Order of two Bloch levels at Γ in a hexagonal lattice with plane group p31m

A particle in the infinite continuum has H = −∇² + V, with

V = −C₁ − 0.8 C₂ + 0.3 C₃
C₁ = cos(2x − y) + cos(x − 2y) + cos(x + y)
C₂ = sin(2x − y) − sin(x − 2y) − sin(x + y)
C₃ = sin(3x − 2y) + sin(3x − y) − sin(2x − 3y) − sin(2x + y) − sin(x − 3y) − sin(x + 2y)

The coordinates are the phases bᵢ·r of the cell's reciprocal basis, so ∇² = ∂x² + ∂x∂y + ∂y², with energies in units of ħ²b₁²/2m. Reciprocal vectors G = (h, j) have integer entries, and |G|² = h² + hj + j².

At Bloch vector k = (0, 0), sector A is odd under (x, y) → (−x, −x + y) and (y, x). Sector B is even under (−x, −x + y) and (y, x). Bound their lowest levels, E_A and E_B, and Δ = E_B − E_A.

Bounds are rounded outwards (lower ones down, upper ones up). Percentages and bounds on Δ come from the printed numbers.

Term by term V ≥ −(1×3 + 0.8×3 + 0.3×6) = −7.2, and subdividing the cell proves V ≥ v = −3.01.

Sector A has symmetrized waves of kinetic energy 1, 4, 7, …, of which eight are needed.

function | kinetic energy t | mean square
f₁ = sin x − sin y − sin(x − y) | 1 | 3/2
f₂ = sin 2x − sin 2y − sin(2x − 2y) | 4 | 3/2
f₃ = cos(3x − 2y) − cos(3x − y) − cos(2x − 3y) + cos(2x + y) + cos(x − 3y) − cos(x + 2y) | 7 | 3
f₄ = sin(3x − 2y) − sin(3x − y) + sin(2x − 3y) − sin(2x + y) − sin(x − 3y) + sin(x + 2y) | 7 | 3
f₅ = cos(4x − 3y) − cos(4x − y) − cos(3x − 4y) + cos(3x + y) + cos(x − 4y) − cos(x + 3y) | 13 | 3
f₆ = sin(4x − 3y) − sin(4x − y) + sin(3x − 4y) − sin(3x + y) − sin(x − 4y) + sin(x + 3y) | 13 | 3
f₇ = cos(5x − 3y) − cos(5x − 2y) − cos(3x − 5y) + cos(3x + 2y) + cos(2x − 5y) − cos(2x + 3y) | 19 | 3
f₈ = cos(5x − 4y) − cos(5x − y) − cos(4x − 5y) + cos(4x + y) + cos(x − 5y) − cos(x + 4y) | 21 | 3

C₁f₁ = f₁ − f₂ − (1/2) f₄
C₂f₁ = (1/2) f₃
C₃f₁ = −(1/2) f₃ + (1/2) f₅
Vf₁ = −f₁ + f₂ − 0.55 f₃ + 0.5 f₄ + 0.15 f₅
C₁f₂ = −f₁ + (1/2) f₄ − (1/2) f₆
C₂f₂ = (1/2) f₃ + (1/2) f₅
C₃f₂ = (1/2) f₅ + (1/2) f₇ + (1/2) f₈
Vf₂ = f₁ − 0.4 f₃ − 0.5 f₄ − 0.25 f₅ + 0.5 f₆ + 0.15 f₇ + 0.15 f₈

So f₁ has energy θ = 1 − 1 = 0, and squared couplings (after normalization) w₂ = 1² = 1, w₃ = 0.55²×2 = 0.605, w₄ = 0.5²×2 = 0.5 and w₅ = 0.15²×2 = 0.045. Orthogonal to f₁ and f₂, H ≥ t + v ≥ 7 − 3.01 = 3.99. So E = −0.496 is a lower bound if the Schur complement of H − E on f₁ and f₂ is nonnegative. Each other function lowers that by at most the product of its couplings over t + v − E, which leaves 3/2 × [[a, b], [b, c]], with
a = 0.496 − 1.105/4.486 − 0.045/10.486 ≥ 0.2453
c = 4.496 − 0.82/4.486 − 0.625/10.486 − 0.045/16.486 − 0.045/18.486 ≥ 4.2484
|b| = |1 + 0.06/4.486 + 0.075/10.486| ≤ 1.0206
As a > 0 and ac ≥ b², E_A ≥ −0.496. From above, f₁ + u f₂ has energy (2 u + 4 u²)/(1 + u²), and u = −0.24 gives E_A ≤ −0.236.

Sector B starts at t = 0, 1, 3, …, of which nine are needed.

function | t | mean square
g₁ = 1 | 0 | 1
g₂ = cos(2x − y) + cos(x − 2y) + cos(x + y) | 3 | 3/2
g₃ = sin(2x − y) − sin(x − 2y) − sin(x + y) | 3 | 3/2
g₄ = sin(3x − 2y) + sin(3x − y) − sin(2x − 3y) − sin(2x + y) − sin(x − 3y) − sin(x + 2y) | 7 | 3
g₅ = cos 3x + cos 3y + cos(3x − 3y) | 9 | 3/2
g₆ = cos(4x − 2y) + cos(2x − 4y) + cos(2x + 2y) | 12 | 3/2
g₇ = sin(4x − 2y) − sin(2x − 4y) − sin(2x + 2y) | 12 | 3/2
g₈ = sin(4x − 3y) + sin(4x − y) − sin(3x − 4y) − sin(3x + y) − sin(x − 4y) − sin(x + 3y) | 13 | 3
g₉ = sin(5x − 3y) + sin(5x − 2y) − sin(3x − 5y) − sin(3x + 2y) − sin(2x − 5y) − sin(2x + 3y) | 19 | 3

C₁g₁ = g₂
C₂g₁ = g₃
C₃g₁ = g₄
Vg₁ = −g₂ − 0.8 g₃ + 0.3 g₄
C₁g₂ = (3/2) g₁ + g₂ + g₅ + (1/2) g₆
C₂g₂ = −g₃ + (1/2) g₇
C₃g₂ = −(1/2) g₄ + (1/2) g₈ + (1/2) g₉
Vg₂ = −1.5 g₁ − g₂ + 0.8 g₃ − 0.15 g₄ − g₅ − 0.5 g₆ − 0.4 g₇ + 0.15 g₈ + 0.15 g₉

Here θ = 0, and w₂ = 1²×(3/2) = 1.5, w₃ = 0.8²×(3/2) = 0.96 and w₄ = 0.3²×3 = 0.27. Keeping g₁ and g₂, with E = −2.02 below 1 − 3.01:
a = 2.02 − 0.96/2.01 − 0.27/6.01 ≥ 1.497
c = 6.03 − 0.96/2.01 − 0.0675/6.01 − 1.5/8.01 − 0.615/11.01 − 0.0675/12.01 − 0.0675/18.01 ≥ 5.288
|b| = |−1.5 + 0.96/2.01 + 0.135/6.01| ≤ 1
As a > 0 and ac ≥ b², E_B ≥ −2.02. From above, g₁ + u g₂ has energy (−3 u + 3 u²)/(1 + 1.5 u²), and u = 0.39 gives E_B ≤ −0.58.

So far −1.784 ≤ Δ ≤ −0.084, which already puts B lower. Now let P project on a sector's n functions of least kinetic energy, listed above or not. Ritz's upper bound ignores the rest. Schur's lower bound keeps the couplings to them, but lowers V to −3.01 among them. Aronszajn's lowers W = V + 3.01 ≥ 0 to WP(PWP)⁻¹PW, and also bounds the second level, which Temple's inequality needs.

sector | n | Ritz (upper) | Schur | Aronszajn | Temple | (upper − best lower)/splitting | time
A | 1 | 0.00 | −0.80 | −0.61 | −1.27 | 193% | 3 ms
A | 4 | −0.378 | −0.395 | −0.394 | −0.420 | 5.1% | 4 ms
A | 10 | −0.39074 | −0.39089 | −0.39089 | −0.39155 | 0.047% | 3 ms
A | 22 | −0.39086990 | −0.39087037 | −0.39087036 | −0.39087445 | 0.00015% | 4 ms
B | 1 | 0.00 | −2.02 | −2.02 | no bound | 639% | 3 ms
B | 4 | −0.652 | −0.771 | −0.733 | −6.153 | 26% | 3 ms
B | 10 | −0.7051 | −0.7074 | −0.7073 | −0.7976 | 0.70% | 3 ms
B | 22 | −0.7069080 | −0.7069173 | −0.7069172 | −0.7077321 | 0.0029% | 5 ms
B | 49 | −0.70691629 | −0.70691630 | −0.70691630 | −0.70691631 | 3.2×10⁻⁶% | 6 ms

Hence −0.31604640 ≤ Δ ≤ −0.31604593, and B is lower. Among all the levels at this k (uncertified), E_A is band 2 and E_B is band 1.

First-order perturbation theory gives Δ = 0, missing the splitting. Second order gives 0 − 1/3 − 1.105/6 − 0.045/12 ≈ −0.521 for A, which is provably too low, by about 41% of |Δ|. For B it gives 0 − 2.46/3 − 0.27/7 ≈ −0.859, which is provably too low, by about 48% of |Δ|.

Against E_A ≈ −0.3908703 (from a more precise calculation), at n = 10 the Ritz value, −0.3907435, is 0.0001268 too high and the Schur bound, −0.3908896, is 0.0000193 too low. The omitted part of the state has mean kinetic energy 26 and mean potential 0.4 (uncertified), where the bound assumes −3.01. Giving every omitted function the least of their kinetic energies, 21, makes the Schur bound −0.3909301, which multiplies its error by 3.1. Using the floor −7.2 instead makes the Schur bound −0.3909222, which multiplies its error by 2.7.